Two qubits with ZZ coupling, and two modes with rotating-wave coupling

With Pauli matrices X, Y, Z and untruncated oscillators a and b, in units of a's quantum,
H = −0.5Z₁Z₂ + a†a + b†b + [(0.3X₂ − 0.3iY₂)a† + h.c.] + [(0.4(X₁ − X₂) − 0.4i(Y₁ − Y₂))b† + h.c.].
Bound the ground energy E from below, by sums of squares and by constraints on the ground state's moments.

Bounds are rounded outwards (lower ones down, upper ones up). Gaps and percentages come from the printed numbers.

H is real and commutes with Z₁Z₂(−1)^(a†a + b†b). A Ritz state with up to 2 quanta gives E ≤ −1.35580128, which is S ≈ 0.856 below the uncoupled level at −0.500. Dropping the squares A†A with A = 0.3X₂ − 0.3iY₂ + a and A†A with A = 0.4(X₁ − X₂) − 0.4i(Y₁ − Y₂) + b leaves −0.82 − 0.32Z₁ − 0.5Z₂ + 0.32(X₁X₂ + Y₁Y₂) − 0.5Z₁Z₂, so E ≥ −2.1400, a gap of 0.92 S.

Any other squares A†A may be dropped too, if what remains acts on the qubits alone. Letting A combine a, a†, b, b† and qubit operators of the same symmetry gives −1.5102, closing 80% of that gap. Further terms in A, the best pair first, with the runners-up in brackets:
Z₂b and Z₂b†: −1.3903, 96% closed (in their place, the pair with Z₁b would reach about −1.3982 and that with Z₂a −1.4637).
Z₂a and Z₂a†: −1.3683, 98% closed (in their place, the pair with Z₁b would reach about −1.3780 and that with Z₁Z₂b −1.3781).
Z₁b and Z₁b†: −1.35654, 99.9% closed (in their place, the pair with Z₁Z₂b would reach about −1.35654 and that with Z₁a −1.36522).

Pruned and rounded, such a certificate is H = R + Σ Qᵢⱼvᵢ†vⱼ, with Q positive semidefinite and given by its lower triangle:
v = (iY₁, X₂, iY₂, X₁Z₂, a, a†, b, b†, Z₂b, Z₂b†),
Q = [0.209; −0.049, 0.183; −0.168, 0.077, 0.309; 0.082, −0.014, −0.168, 0.205; −0.052, 0.225, −0.198, 0.039, 0.948; −0.052, 0.075, 0.102, −0.039, 0, 0.052; −0.283, 0.027, 0.193, −0.078, 0.049, 0.049, 0.406; 0.117, −0.064, −0.129, 0.078, −0.049, −0.049, −0.144, 0.083; 0.087, 0.013, −0.198, 0.284, 0.06, −0.034, −0.077, 0.089, 0.408; 0.087, −0.065, −0.165, 0.116, 0.034, −0.06, −0.089, 0.077, 0.144, 0.103].
Expanding reproduces H's terms with oscillators, for example:
X₂a: 0.225 + 0.075 = 0.3
iY₂a: 0.198 + 0.102 = 0.3
X₁b: 0.284 + 0.116 = 0.4
iY₁b: 0.283 + 0.117 = 0.4
X₂b: 0.027 − 0.064 − 0.198 − 0.165 = −0.4
iY₂b: −0.013 − 0.065 − 0.193 − 0.129 = −0.4
a†a: 0.948 + 0.052 = 1
b†b: 0.406 + 0.083 + 0.408 + 0.103 = 1
iY₁a: 0.052 − 0.052 = 0
X₁Z₂a: 0.039 − 0.039 = 0
What remains is R = −1.144 + 0.336(X₁X₂ + Y₁Y₂ − Z₁Z₂), whose lowest eigenvalue gives E ≥ −1.48. This short version closes 84% of the first gap.

Allowing every A that is linear in the oscillators is the same as minimizing ⟨H⟩ over moments of degree 2 with all ⟨A†A⟩ ≥ 0, and gives −1.35580129. An eigenstate also has ⟨[H, O]⟩ = 0.
A ground state has ⟨O†[H, O]⟩ ≥ 0 as well, since O cannot lower its energy. The cases that limit the fourth moments are
O = a²: ⟨0.6X₂a†²a − 0.6iY₂a†²a + 2a†²a²⟩ ≤ 0.
O = ab: ⟨0.4(X₁a†b†a − X₂a†b†a) − 0.4i(Y₁a†b†a − Y₂a†b†a) + 0.3X₂a†b†b − 0.3iY₂a†b†b + 2a†b†ab⟩ ≤ 0.
O = b²: ⟨0.8(X₁b†²b − X₂b†²b) − 0.8i(Y₁b†²b − Y₂b†²b) + 2b†²b²⟩ ≤ 0.

With O running over the products whose commutator fits the degree, and ⟨Oᵢ†[H, Oⱼ]⟩ a positive matrix, these constraints leave the bound at −1.35580129, a gap of 1.2e-8 S, both at degree 2 (65 moments, 20 ms) and at degree 4 (291 moments, 0.6 s). The solver's residuals are bounded with the ground state's ‖aᵏψ‖ ≤ 0.6ᵏ and ‖bᵏψ‖ ≤ 1.6ᵏ, which follow from taking those powers for O. Maximizing ⟨H⟩ under all the constraints gives E ≤ −1.35537 with no trial state.

With ⟨H⟩ held below the Ritz bound, the squares and commutators of degree 4, with the limits on fourth moments, enclose these moments of the equal mixture of ground states:
moment | optimum with squares of degree 2 (uncertified) | proved
⟨Z₁Z₂⟩ | 0.435 | [0.4354, 0.4355]
⟨X₂a⟩ | −0.216 | [−0.2163, −0.2162]
⟨iY₂a⟩ | −0.216 | [−0.2163, −0.2162]
⟨X₁b⟩ | −0.441 | [−0.4407, −0.4406]
⟨iY₁b⟩ | −0.441 | [−0.4407, −0.4406]
⟨X₂b⟩ | 0.405 | [0.4047, 0.4048]
⟨iY₂b⟩ | 0.405 | [0.4047, 0.4048]
⟨a²⟩ | within 1e-4 of 0 | [−0.0001, 0.0001]
⟨a†a⟩ | 0.066 | [0.0663, 0.0664]